How many s, p, d, f and g electrons does the mercury atom have?

The mercury atom has 80 electrons and a fixed nucleus, with H = Σᵢ(−½∇ᵢ² − 80/rᵢ) + W (continuum, nonrelativistic, atomic units), where W sums 1/rᵢⱼ over 3160 pairs. Let n count the electrons with orbital angular momentum l. Bound ⟨n⟩ in an exact ground state, of energy E.

Bounds are rounded outwards (lower ones down, upper ones up). The gap and percentages come from the printed numbers.

The Hartree–Fock determinant [Xe] 4f¹⁴ 5d¹⁰ 6s² ¹S gives E ≤ −18408. So for any number t, a lower bound L on H + tn gives, in the ground state, t⟨n⟩ ≥ L − E ≥ L + 18408. Smearing the 80 electrons to Gaussians of width s lowers their repulsion, and their difference from a screening charge (charges q shaped like exp(−r²/a²)) has a positive Coulomb energy. Dropping that square gives Onsager's inequality W ≥ Σᵢu(rᵢ) − D, with u(r) = maxₛ[Σq erf(r/√(a² + s²))/r − 1/(√(2π)s)] and D = ΣΣqq′/√(π(a² + a′²)). That leaves independent electrons, whose lowest levels we add up. At t = 0, (q, a) = (3.8, 0.027), (15.6, 0.1), (35.8, 0.33), (23.5, 0.99) gives D ≤ 7320.28 (the unrounded sum of self-energies near 213, 971, 1549, 223 and cross terms near 646, 464, 102, 1828, 416, 910). At a few radii, with one term for each Gaussian and the smeared electron's self-energy last, adding the terms as rounded:

r | best s | u(r) | screened charge 80 − ru
0.01 | 0.014 | 136 + 174 + 122 + 27 − 28 = 431 | 75.7
0.03 | 0.018 | 102 + 168 + 122 + 27 − 22 = 397 | 68.1
0.1 | 0.038 | 37.9 + 127.0 + 118.0 + 26.7 − 10.5 = 299.1 | 50.1
0.3 | 0.090 | 12.7 + 51.9 + 93.7 + 25.9 − 4.4 = 179.8 | 26.1
1 | 0.31 | 3.80 + 15.60 + 35.74 + 19.44 − 1.29 = 73.29 | 6.7
3 | 1.2 | 1.27 + 5.20 + 11.93 + 7.78 − 0.33 = 25.85 | 2.5

Lower bounds on the filled levels of −½∇² − 80/r + u are 1s² −2784.01, 2s² −470.61, 2p⁶ −454.32, 3s² −112.76, 3p⁶ −104.70, 3d¹⁰ −89.24, 4s² −24.97, 4p⁶ −21.39, 4d¹⁰ −14.69, 4f¹⁴ −5.65, 5s² −4.22, 5p⁶ −3.01, 5d¹⁰ −1.08, 6s² −0.71, so E ≥ −11424.28 − 7320.28 ≥ −18745. That gap, 337 or 1.8% of the upper bound's size, gets divided by t, so t can't be small, while a large t distorts the atom.

The term tn shifts every level of one l by t, so t > 0 bounds the count from below and t < 0 from above. Each time the screening is refitted and the levels are refilled. An l that the determinant leaves empty is only lowered. The table has the best t tried from a round series, and, if that gives information, a smaller and a larger one.

l | t | L | count
s | 150 | −17852 | ≥ 3.7
s | 300 | −17252 | ≥ 3.8
s | 700 | −16081 | ≥ 3.3
s | −15 | −19081 | ≤ 44.9
s | −30 | −19566 | ≤ 38.6
s | −70 | −21342 | ≤ 42.0
p | 50 | −17974 | ≥ 8.6
p | 100 | −17374 | ≥ 10.3
p | 200 | −16676 | ≥ 8.6
p | −15 | −19293 | ≤ 59.0
p | −30 | −20005 | ≤ 53.3
p | −70 | −22339 | ≤ 56.2
d | 50 | −18037 | ≥ 7.4
d | 100 | −17537 | ≥ 8.7
d | 200 | −17401 | ≥ 5.0
d | −20 | −19574 | ≤ 58.3
d | −50 | −21227 | ≤ 56.4
d | −100 | −24323 | ≤ 59.2
f | 3000 | −18591 | ≥ −0.1 (no information)
f | −15 | −19194 | ≤ 52.4
f | −30 | −19776 | ≤ 45.6
f | −70 | −21789 | ≤ 48.3
g | −15 | −18963 | ≤ 37.0
g | −30 | −19431 | ≤ 34.1
g | −70 | −21284 | ≤ 41.1

With the s levels raised by 300, (q, a) = (3.8, 0.027), (15.1, 0.1), (35.2, 0.33), (23.9, 1.1) gives D ≤ 6936.72 and, per electron, the lower bounds 1s² −2493.82, 2p⁶ −463.31, 2s² −179.34, 3p⁶ −111.47, 3d¹⁰ −96.40, 4p⁶ −25.88, 4d¹⁰ −19.20, 4f¹⁴ −10.15, 5p⁶ −5.16, 5d¹⁰ −2.83, 6p⁶ −0.95, 6d² −0.54, so H + tn ≥ −10314.42 − 6936.72 ≥ −17252. Compared with t = 0, the filling has 6 more in 6p and 2 more in 6d, with 2 fewer in 3s, 2 fewer in 4s, 2 fewer in 5s and 2 fewer in 6s. Hence the s count is ≥ (−17252 + 18408)/300 ≥ 3.8.

With the p levels raised by 100, (q, a) = (3.8, 0.027), (14.7, 0.1), (32.3, 0.3), (27.8, 1.1) gives D ≤ 6920.13 and, per electron, the lower bounds 1s² −2793.15, 2s² −478.48, 2p⁶ −362.48, 3s² −119.16, 3d¹⁰ −95.88, 4s² −30.58, 4d¹⁰ −20.27, 3p⁶ −11.17, 4f¹⁴ −11.11, 5s² −6.97, 5d¹⁰ −3.11, 6s² −1.13, 5f¹² −0.40, so H + tn ≥ −10453.78 − 6920.13 ≥ −17374. Compared with t = 0, the filling has 12 more in 5f, with 6 fewer in 4p and 6 fewer in 5p. Hence the p count is ≥ (−17374 + 18408)/100 ≥ 10.3.

With the d levels lowered by 50, (q, a) = (4.8, 0.031), (19.8, 0.12), (23.3, 0.4), (29, 1.9) gives D ≤ 5559.91 and, per electron, the lower bounds 1s² −2819.63, 2s² −504.93, 2p⁶ −488.57, 3d¹⁰ −172.44, 3s² −145.48, 3p⁶ −137.52, 4d¹⁰ −91.18, 5d¹⁰ −65.31, 6d¹⁰ −55.49, 7d¹⁰ −51.67, 4s² −51.20, 8d¹⁰ −50.65, so H + tn ≥ −15666.42 − 5559.91 ≥ −21227. Compared with t = 0, the filling has 10 more in 6d, 10 more in 7d and 10 more in 8d, with 6 fewer in 4p, 14 fewer in 4f, 2 fewer in 5s, 6 fewer in 5p and 2 fewer in 6s. Hence the d count is ≤ (−21227 + 18408)/(−50) ≤ 56.4.

Taking the best rows, and that each count lies between 0 and 80:

l | determinant | certified
s | 2 + 2 + 2 + 2 + 2 + 2 | 3.8 to 38.6
p | 6 + 6 + 6 + 6 | 10.3 to 53.3
d | 10 + 10 + 10 | 8.7 to 56.4
f | 14 | 0.0 to 45.6
g | 0 | 0.0 to 34.1

The lower bounds account for 22.8 of the 80 electrons, or 29%. The table shows a positive mean count for s, p and d, and leaves that open for f and g.